A one-dimensional cluster A₃B₂ with contact forces

The real line holds three bosons A of mass 9 and two bosons B of mass 2. H = Σpᵢ²/2mᵢ + Σgᵢⱼδ(xᵢ − xⱼ) over ten pairs (ħ = 1), where g(AA) = −1, g(AB) = −1 and g(BB) = 2. Is A₃B₂ stable, and where is the bottom E of its spectrum?

Decimal bounds, including those on the margin of stability, are rounded outwards (lower ones down, upper ones up). Percentages come from the printed bounds.

A pair of reduced mass μ has the cusp exp(−κ|x|), with κ = −μg: κ(AA) = 1 × 9/2 = 9/2, κ(AB) = 1 × 18/11 = 18/11 and κ(BB) = −2 × 1 = −2. So A₂ is bound at −½ × 9/2 × 1 = −9/4 and AB is bound at −½ × 18/11 × 1 = −9/11.

Hall–Post: the internal kinetic energy is the sum of the pairs' relative ones with weights (mᵢ + mⱼ)/31, and each weight divides that pair's energy. Dropping the BB repulsion leaves E ≥ −3 × (9/4)/(18/31) − 6 × (9/11)/(11/31) = −24645/968 ≥ −25.4598.

Barta: E is at least the least Hψ/ψ of any positive ψ. The product ψ of the ten cusps cancels every δ, and decays in each gap at the rate a = Σκ of the pairs spanning it. With vᵢ = −∂ᵢ ln ψ/mᵢ, the six orderings up to reflection have
ordering | a | v | Hψ/ψ = −Σ½mv² | probability
AAABB | 135/11, 171/11, 108/11, 32/11 | −15/11, −4/11, 7/11, 38/11, 16/11 | −2025/242 − 72/121 − 441/242 − 1444/121 − 256/121 = −3005/121 | 0.1820
AABAB | 135/11, 171/11, 131/11, 32/11 | −15/11, −4/11, 20/11, 1, 16/11 | −2025/242 − 72/121 − 400/121 − 9/2 − 256/121 = −2285/121 | 0.1501
AABBA | 135/11, 171/11, 131/11, 135/11 | −15/11, −4/11, 20/11, −2/11, 15/11 | −2025/242 − 72/121 − 400/121 − 4/121 − 2025/242 = −2501/121 | 0.0356
ABAAB | 135/11, 131/11, 131/11, 32/11 | −15/11, 2/11, 0, 1, 16/11 | −2025/242 − 4/121 − 9/2 − 256/121 = −1817/121 | 0.1959
ABABA | 135/11, 131/11, 131/11, 135/11 | −15/11, 2/11, 0, −2/11, 15/11 | −2025/242 − 4/121 − 4/121 − 2025/242 = −2033/121 | 0.0232
BAAAB | 32/11, 131/11, 131/11, 32/11 | −16/11, −1, 0, 1, 16/11 | −256/121 − 9/2 − 9/2 − 256/121 = −1601/121 | 0.4132
The least value, in AAABB, proves E ≥ −3005/121 ≥ −24.8348. The probabilities go as 1/Πa, halved for ABABA and BAAAB with no separate mirror image, and averaging with their unrounded values gives E ≤ −16.8890.

The v need not be a gradient. Squaring ∂ᵢ + mᵢvᵢ proves E ≥ −max Σ½mv² whenever the separation speeds of two neighbours, before and after their exchange, add up to at least −2g: 2 for AA, 2 for AB and −4 for BB. The optimum rounds to this, with v reversed and negated in mirror images.
ordering | v | Σ½mv²
AAABB | −1.25, −0.25, 0.75, 2.71, 0.71 | 17.69195
AABAB | −1.34, −0.34, 1.07, 1.11, 1.53 | 17.63065
AABBA | −1.28, −0.28, 1.67, −0.33, 1.25 | 17.65465
ABAAB | −1.43, −0.51, 0.08, 1.08, 1.72 | 17.69815
ABABA | −1.41, −0.05, 0, 0.05, 1.41 | 17.8979
BAAAB | −2.08, −1, 0, 1, 2.08 | 17.6528
In AAABB, for instance, AA has 2 × 1 = 2, AB has 1.96 + 0.04 = 2 with AABAB and BB has 2 × (−2) = −4. Hence E ≥ −17.8979.

For an upper bound, let the rate in a gap depend freely on the two groups that it separates: a = 12.1 for A–A₂B₂, 3.4 for B–A₃B, 15.1 for A₂–AB₂, 12.6 for AB–A₂B and 8.8 for B₂–A₃.
ordering | probability | v | Σ½mv² | contacts Σga
AAABB | 0.2305 | −121/90, −1/3, 0.7, 2.7, 1.7 | 21.02 | −12.1 − 15.1 − 8.8 + 6.8 = −29.2
AABAB | 0.1610 | −121/90, −1/3, 1.25, 46/45, 1.7 | 17.79 | −12.1 − 15.1 − 12.6 − 3.4 = −43.2
AABBA | 0.0452 | −121/90, −1/3, 1.25, 0.25, 121/90 | 18.39 | −12.1 − 15.1 + 25.2 − 12.1 = −14.1
ABAAB | 0.1929 | −121/90, −0.25, 0, 46/45, 1.7 | 15.79 | −12.1 − 12.6 − 12.6 − 3.4 = −40.7
ABABA | 0.0271 | −121/90, −0.25, 0, 0.25, 121/90 | 16.39 | −12.1 − 12.6 − 12.6 − 12.1 = −49.4
BAAAB | 0.3433 | −1.7, −46/45, 0, 46/45, 1.7 | 15.18 | −3.4 − 12.6 − 12.6 − 3.4 = −32
The unrounded entries give E ≤ −17.2550, and sums of 3, 8 and 24 such functions, with identical particles told apart and then symmetrized, give −17.2912, −17.3917 and −17.4106 (6.4 s).

Against E ≤ −17.4106, relative gaps are 46% for Hall–Post, 43% for Barta and 1.5% for the unrounded v, whose bound is −17.6756 (10 ms). Dropping the BB repulsion lowers that to −20.808. Uncertified, the optimum's multipliers (and the trial state) give probability 0.276 (0.314) to BAAAB, 0.313 (0.260) to AAABB and 0.179 (0.193) to ABAAB, the trial state's three likeliest orderings, while ⟨δ⟩ is 6.62 (6.61) for AA, 2.88 (2.89) for AB and 0.91 (1.21) for BB.

The same bound on the fragments gives thresholds of at least −14.8414 for B + A₃B, −9 for B₂ + A₃, at least −6.1860 for A + A₂B₂, at least −5.8352 for AB + A₂B and at least −3.4674 for A₂ + AB₂. So A₃B₂ is stable, by at least 2.5692, or about 15% of |E|.